Sharing out the kinetic energy in Li₂He₃H₂¹³⁺ as a piece of the simple cubic lattice

Nuclei 1–7, of charges 3, 2, 1, 2, 1, 3, 2, are fixed at (0,0,1), (0,1,1), (1,0,0), (1,0,1), (1,1,1), (2,0,1) and (2,1,1), in units of 0.6. An electron in ℝ³, at distances r₁, …, r₇ from them, has H = −½Δ − 3/r₁ − 2/r₂ − 1/r₃ − 2/r₄ − 1/r₅ − 3/r₆ − 2/r₇ in atomic units. How well do fragments of fewer than 7 nuclei bound its ground energy E from below?

Bounds are rounded outwards (lower ones down, upper ones up). Gaps, and the percentages of them closed, come from the printed bounds.

The point group Cs makes the sites within {1,6} and {2,7} equivalent. The distances are
site | to 1 | to 2 | to 3 | to 4 | to 5 | to 6 | to 7
1 | 0 | 0.6 | 0.849 | 0.6 | 0.849 | 1.2 | 1.34
2 | 0.6 | 0 | 1.04 | 0.849 | 0.6 | 1.34 | 1.2
3 | 0.849 | 1.04 | 0 | 0.6 | 0.849 | 0.849 | 1.04
4 | 0.6 | 0.849 | 0.6 | 0 | 0.6 | 0.6 | 0.849
5 | 0.849 | 0.6 | 0.849 | 0.6 | 0 | 0.849 | 0.6

If H is an average of Hamiltonians with charges on fewer sites, E is at least the average of their ground energies, since H's ground state is a trial state for each of these fragments. If each fragment's weight is shared among its images under Cs, it's enough to match the total charges 6 on {1,6}, 4 on {2,7}, 1 on {3}, 2 on {4} and 1 on {5}. Single atoms do best with charge 14 each and the weights 3/7, 2/7, 1/14, 1/7 and 1/14, which gives E ≥ −98. For more sites, a search with linear programs picks weights, and charges in steps of 1. Beyond pairs it skips some sets of sites, favouring the most spread out. Pairs are certified in spheroidal coordinates, larger fragments by Birman–Schwinger.

With nearest-neighbour pairs:
−½Δ − 8/r₁ − 6/r₂ (sites 0.6 apart) ≥ −42.29, weight 13/24
−½Δ − 8/r₁ − 6/r₄ (sites 0.6 apart) ≥ −42.29, weight 5/24
−½Δ − 6/r₂ − 8/r₅ (sites 0.6 apart) ≥ −42.29, weight 1/8
−½Δ − 8/r₃ − 6/r₄ (sites 0.6 apart) ≥ −42.29, weight 1/8
The charges add up: (13/24)(8) + (5/24)(8) = 6 on {1,6}; (13/24)(6) + (1/8)(6) = 4 on {2,7}; (1/8)(8) = 1 on {3}; (5/24)(6) + (1/8)(6) = 2 on {4}; (1/8)(8) = 1 on {5}. So E ≥ −(13/24)(42.29) − (5/24)(42.29) − (1/8)(42.29) − (1/8)(42.29) ≥ −42.29.

With all pairs:
−½Δ − 7/r₁ − 7/r₆ (sites 1.2 apart) ≥ −30.43, weight 2/7
−½Δ − 7/r₁ − 7/r₇ (sites 1.34 apart) ≥ −29.77, weight 2/7
−½Δ − 7/r₂ − 7/r₄ (sites 0.849 apart) ≥ −33.37, weight 2/7
−½Δ − 7/r₃ − 7/r₅ (sites 0.849 apart) ≥ −33.37, weight 1/7
The charges add up: (2/7)(14) + (2/7)(7) = 6 on {1,6}; (2/7)(7) + (2/7)(7) = 4 on {2,7}; (1/7)(7) = 1 on {3}; (2/7)(7) = 2 on {4}; (1/7)(7) = 1 on {5}. So E ≥ −(2/7)(30.43) − (2/7)(29.77) − (2/7)(33.37) − (1/7)(33.37) ≥ −31.51.

With triples:
−½Δ − 4/r₁ − 4/r₂ − 5/r₆ (sites 0.6, 1.2, 1.34 apart) ≥ −20.36, weight 3/43
−½Δ − 5/r₁ − 4/r₃ − 5/r₆ (sites 0.849, 1.2, 0.849 apart) ≥ −22.51, weight 1/4
−½Δ − 4/r₁ − 4/r₄ − 5/r₇ (sites 0.6, 1.34, 0.849 apart) ≥ −21.66, weight 4/43
−½Δ − 5/r₁ − 4/r₅ − 5/r₆ (sites 0.849, 1.2, 0.849 apart) ≥ −22.51, weight 1/4
−½Δ − 4/r₂ − 4/r₄ − 4/r₇ (sites 0.849, 1.2, 0.849 apart) ≥ −18.46, weight 5/86
−½Δ − 5/r₂ − 5/r₄ − 5/r₇ ≥ −25.20, weight 12/43
The charges add up: (3/43)(9) + (1/4)(10) + (4/43)(4) + (1/4)(10) = 6 on {1,6}; (3/43)(4) + (4/43)(5) + (5/86)(8) + (12/43)(10) = 4 on {2,7}; (1/4)(4) = 1 on {3}; (4/43)(4) + (5/86)(4) + (12/43)(5) = 2 on {4}; (1/4)(4) = 1 on {5}. So E ≥ −(3/43)(20.36) − (1/4)(22.51) − (4/43)(21.66) − (1/4)(22.51) − (5/86)(18.46) − (12/43)(25.20) ≥ −22.80.

With quadruples:
−½Δ − 4/r₁ − 3/r₂ − 4/r₄ − 5/r₇ (sites 0.6, 0.6, 1.34, 0.849, 1.2, 0.849 apart) ≥ −25.83, weight 1/2
−½Δ − 4/r₁ − 2/r₃ − 2/r₅ − 4/r₆ (sites 0.849, 0.849, 1.2, 0.849, 0.849, 0.849 apart) ≥ −17.24, weight 1/2
The charges add up: (1/2)(4) + (1/2)(8) = 6 on {1,6}; (1/2)(8) = 4 on {2,7}; (1/2)(2) = 1 on {3}; (1/2)(4) = 2 on {4}; (1/2)(2) = 1 on {5}. So E ≥ −(1/2)(25.83) − (1/2)(17.24) ≥ −21.54.

All 7 nuclei together, with 9 Sturmian shells each, give −19.941 ≤ E ≤ −19.873 in 2.0 s. Gaps are measured from −19.873.
fragments | site sets tried | lower | gap/(−E) | previous gap closed | added time
atoms | 5 | −98 | 393% | – | –
nearest-neighbour pairs | 5 | −42.29 | 113% | 71% | 0.3 s
all pairs | 13 | −31.51 | 59% | 48% | 0.4 s
triples | 11 | −22.80 | 15% | 75% | 21 s
quadruples | 9 | −21.54 | 8.4% | 43% | 19 s

By weight, the chosen pairs are 1.09 apart, against 0.853 over all 21 pairs. Searching again without one pair and its equivalents takes −31.51 to −32.52 for {1,6}, −32.27 for {2,4}, −31.75 for {3,5} and −31.69 for {1,7}. The pair bound lets each fragment choose its own state, with these uncertified moments:
state | ⟨−½Δ⟩ | ⟨1/r⟩ at 1,6 | ⟨1/r⟩ at 2,7 | ⟨1/r⟩ at 3 | ⟨1/r⟩ at 4 | ⟨1/r⟩ at 5
{1,6}, charges 7, 7 | 24.0 | 3.89 | – | – | – | –
{1,7}, charges 7, 7 | 24.2 | 3.86 | 3.86 | – | – | –
{2,4}, charges 7, 7 | 22.4 | – | 3.98 | – | 3.98 | –
{3,5}, charges 7, 7 | 22.4 | – | – | 3.98 | – | 3.98
all 7 | 4.9 | 1.82 | 1.38 | 1.49 | 2.55 | 1.77
On average they pay 23.4 of kinetic energy for 54.9 of attraction, where the real state pays 4.9 for 24.8.